Free energy of a mixed-spin Heisenberg cluster of seven sites

Quantum spins a, c, d, e, f, g of size 1 and b of size 2 have H = ΣJ S·S′ = a·b + b·c + b·e + b·g + 2 (a·c + a·f + c·d + d·e). With ħ and Boltzmann's constant 1, bound F = −T ln Z at T = 5.

Bounds are rounded outwards (lower ones down, upper ones up), and the gaps between them come from the printed numbers.

There are 3⁶ × 5 = 3645 states. With X = S(S + 1) = 2 and 6, the means mₙ of Hⁿ over them are m₁ = 0, m₂ = ΣJ²XX′/3 = (4×2×6 + 4×4×2²)/3 = 112/3 and, with one triangle, abc, m₃ = (2/3)ΣΠ(JX) − ΣJ³XX′/6 = (2/3)(48) − 176/6 = 8/3. Exact integer traces give the next ones as 11456/3, 504, 5216608/9, −240184/27.

Adding angular momenta, b·(a + c + e + g) ≥ −10, 2 a·(c + f) ≥ −6 and 2 d·(c + e) ≥ −6, so H ≥ −22. Parallel spins give the ceiling 16.

Z/3645 is the mean over the spectrum of φ(x) = exp(−(1/5)x), whose derivatives alternate in sign. A Gauss, Radau or Lobatto rule replaces the spectrum by a few weighted nodes with the same first K moments. It fixes none, one or both of those two ends as nodes, and the others are the roots of an orthogonal polynomial. By Hermite's remainder it overestimates Z if it has a node at −22, and otherwise underestimates it.
K = 2: Radau gives (28/391) φ(−22) + (363/391) φ(56/33) ≈ 5.833 + 0.661, so F ≥ −50.360.
   Radau gives (48/55) φ(−7/3) + (7/55) φ(16) ≈ 1.3917 + 0.0052, so F ≤ −42.676.
K = 3: Lobatto gives 0.031916 φ(−22) + 0.8844 φ(−85/118) + 0.08370 φ(16) ≈ 2.5996 + 1.0214 + 0.0034, so F ≥ −47.445.
   Gauss, from the roots of 42x² − 3x − 1568, gives 0.50292 φ(−6.0745) + 0.4971 φ(6.146) ≈ 1.69482 + 0.14541, so F ≤ −44.055.
K = 4: Radau, from the roots of 9413x² − 30678x − 300500, gives 0.010328 φ(−22) + 0.61264 φ(−4.251) + 0.37703 φ(7.510) ≈ 0.841 + 1.434 + 0.084, so F ≥ −45.297.
   Radau, from the roots of 1142x² + 5374x − 29905, gives 0.33238 φ(−7.9852) + 0.631084 φ(3.279) + 0.0365343 φ(16) ≈ 1.6414 + 0.3275 + 0.0015, so F ≤ −44.396.
K = 5: Lobatto, from the roots of 404595x² + 697972x − 11463635, gives 0.0048462 φ(−22) + 0.437162 φ(−6.25492) + 0.53067 φ(4.5298) + 0.027326 φ(16) ≈ 0.39473 + 1.52735 + 0.21447 + 0.00111, so F ≥ −44.805.
   Gauss, from the roots of 38189x³ − 2074x² − 3906041x − 24408, gives 0.182852 φ(−10.0832) + 0.63500 φ(−0.006249) + 0.18215 φ(10.14) ≈ 1.3738 + 0.6358 + 0.0240, so F ≤ −44.554.
K = 6: Radau, from the roots of x³ − 4.2018x² − 88.765x + 131.77, gives 0.0021171 φ(−22) + 0.27116 φ(−8.3385) + 0.5953 φ(1.421) + 0.13146 φ(11.12) ≈ 0.1724 + 1.4371 + 0.4480 + 0.0142, so F ≥ −44.648.
   Radau, from the roots of x³ + 6.881113022x² − 69.64527025x − 182.2536645, gives 0.1093552 φ(−11.54597) + 0.55041 φ(−2.2747) + 0.3233 φ(6.940) + 0.01695 φ(16) ≈ 1.10080 + 0.86749 + 0.08069 + 0.00069, so F ≤ −44.593.

Twenty traces took 14 s. Gaps are relative to −T ln 3645 − F, which is 3.60 at the last row's midpoint, and K = 11 is skipped.
K | F ≥ | F ≤ | gap
6 | −44.648 | −44.593 | 1.5%
7 | −44.617 | −44.605 | 0.33%
8 | −44.6098 | −44.6077 | 0.058%
9 | −44.60856 | −44.60819 | 0.010%
10 | −44.608348 | −44.608291 | 0.0016%
12 | −44.6083087 | −44.6083076 | 3.1×10⁻⁵%
For the lower bound at K = 6, the bond-by-bond floor −28 gives −44.684, and the floor −18.22 from a certified diagonalization gives −44.631.

The susceptibility has χT = tr M²e^(−H/T)/Z, with M = ΣSᶻ. The same rules bound that trace, on the spectrum weighted by M², and it is divided by the opposite bound on Z. The mean of M² over all states is ΣX/3 = 6, that of M²H is (2/9)ΣJXX′ = 160/9, and higher powers of H give 848/3, 55552/27, 912784/27, 81692768/243. With K = 12:
T | F ≥ | F ≤ | χT ≥ | χT ≤
20 | −164.953 | −164.952 | 5.182 | 5.183
10 | −83.859 | −83.858 | 4.499 | 4.500
5 | −44.609 | −44.608 | 3.455 | 3.456
5/2 | −27.108 | −27.106 | 2.190 | 2.193
5/4 | −20.92 | −20.64 | 0.88 | 1.57